The scattering length of the potential e^(−2r) (1 − 2e^(−r))² in the s wave, bounded by its Born series

In the continuum in three dimensions, H = −∇² + g v(r) (ħ = 1, mass ½), with v(r) = e^(−2r) (1 − 2e^(−r))². At zero energy and ℓ = 0 the radial function R approaches 1 − a/r. How tightly do N Born terms confine a at g = −23 and g = 800, and what changes with v multiplied by e^(−r)?

Bounds are rounded outwards (lower ones down, upper ones up), as is the limit on the eigenvalues x, but coefficients in formulas go to the nearest. Percentages, except shares of μ, come from the printed numbers.

Expand r R = Σ(−g)ⁿfₙ from the free solution f₀ = r. Later orders are bounded and solve −fₙ₊₁″ = v fₙ with fₙ₊₁(0) = 0. Then a = m₀g − m₁g² + m₂g³ − …, with mₙ = fₙ₊₁(∞).

v f₀ = r e^(−2r) − 4r e^(−3r) + 4r e^(−4r)
f₁ = 17/216 − (1/4 + r/4)e^(−2r) + (8/27 + 4r/9)e^(−3r) − (1/8 + r/4)e^(−4r)
m₀ = 17/216 ≈ 0.07870370
m₁ ≈ 0.002560840, m₂ ≈ 0.00008756302, m₃ ≈ 3.017219×10⁻⁶, m₄ ≈ 1.041556×10⁻⁷, m₅ ≈ 3.597276×10⁻⁹, m₆ ≈ 1.242587×10⁻¹⁰

These are moments of a positive measure μ on the eigenvalues x of the Birman–Schwinger kernel K = √v (−∇²)⁻¹ √v, and a = ∫ g dμ/(1 + gx). Here Tr K = 1/18 ≈ 0.055556 and Tr K² = 2081/1587600 ≈ 0.0013108, which exceeds each x², so 0 < x < 1/27. For g > −27, Jensen's inequality for dμ shows that (17g/216)/(1 + 0.0325377g) is below a for repulsion and above it for attraction. For x dμ it gives a ≤ 17g/216 − 0.00256084g²/(1 + 0.0341931g). For (1 − 27x)dμ, whose mean is (m₁ − 27m₂)/(m₀ − 27m₁) ≈ 0.0205667, it gives a ≥ 0.0215000g/(1 + 0.0205667g) + 0.0572037g/(1 + g/27). With m₀m₂ − m₁² ≈ 3.3363×10⁻⁷, m₀m₃ − m₁m₂ ≈ 1.3231×10⁻⁸ and m₁m₃ − m₂² ≈ 5.9333×10⁻¹¹, the two-point Gauss rule sharpens the first formula to (17g/216 + 0.000560448g²)/(1 + 0.0396587g + 0.000177839g²). Decimals are shown rounded, while these formulas, the Born sums and the bounds use unrounded ones. The tables use such rules for N moments, fixing nodes at the ends of the range as needed (Radau, Lobatto), and gaps are relative to a as found by direct integration.

At g = −23 the sector has no bound state, since 23 < 27:
N | Born sum | lower | upper | gap
1 | −1.810 | −12.22 | −1.81 | 125%
2 | −3.165 | −10.96 | −7.19 | 45%
3 | −4.230 | −9.82 | −8.15 | 20%
4 | −5.075 | −8.87 | −8.320 | 6.6%
5 | −5.745 | −8.406 | −8.3349 | 0.85%
6 | −6.277 | −8.3439 | −8.336427 | 0.090%
7 | −6.701 | −8.33666 | −8.33646270 | 0.0024%
Direct integration (uncertified) gives −8.33646351, so the four-term sum misses by 39% and the Gauss rule by 0.20%.

At g = 800 the series diverges, its radius being below m₀/m₁ ≈ 30.73:
N | Born sum | lower | upper | gap
1 | 62.96 | 2.05 | 63.0 | 1920%
2 | −1576 | 2.32 | 9.46 | 225%
3 | 43260 | 2.47 | 5.17 | 85%
4 | −1193000 | 2.87 | 4.74 | 59%
5 | 3.294×10⁷ | 2.91 | 3.60 | 22%
6 | −9.101×10⁸ | 3.115 | 3.55 | 14%
7 | 2.515×10¹⁰ | 3.119 | 3.210 | 2.9%
Direct integration (uncertified) gives 3.178, so the upper bound has 84% of the slack at N = 4.

With v multiplied by e^(−r):
v f₀ = r e^(−3r) − 4r e^(−4r) + 4r e^(−5r)
f₁ = 353/27000 − (2/27 + r/9)e^(−3r) + (1/8 + r/4)e^(−4r) − (8/125 + 4r/25)e^(−5r)
m₀ = 353/27000 ≈ 0.01307407
m₁ ≈ 0.0001198675, m₂ ≈ 1.337301×10⁻⁶, m₃ ≈ 1.599955×10⁻⁸
Now Tr K = 19/900 ≈ 0.021111 and Tr K² = 169/980000 ≈ 0.00017245, so 0 < x < 1/76. For g > −76, 0.00609449g/(1 + 0.00459939g) + 0.00697958g/(1 + g/76) ≤ a ≤ 353g/27000 − 0.000119868g²/(1 + 0.0111565g). At g = −23 that is −0.38696 ≤ a ≤ −0.38600, around the integrated −0.3866240, a gap of 0.25% instead of 20%. The Gauss rule (353g/27000 + 0.0000852399g²)/(1 + 0.0156881g + 0.0000415473g²) gives a ≤ −0.3866156. Numerically, the largest x is 1/80.73 instead of 1/28.95, and its share of μ 63% instead of 93%.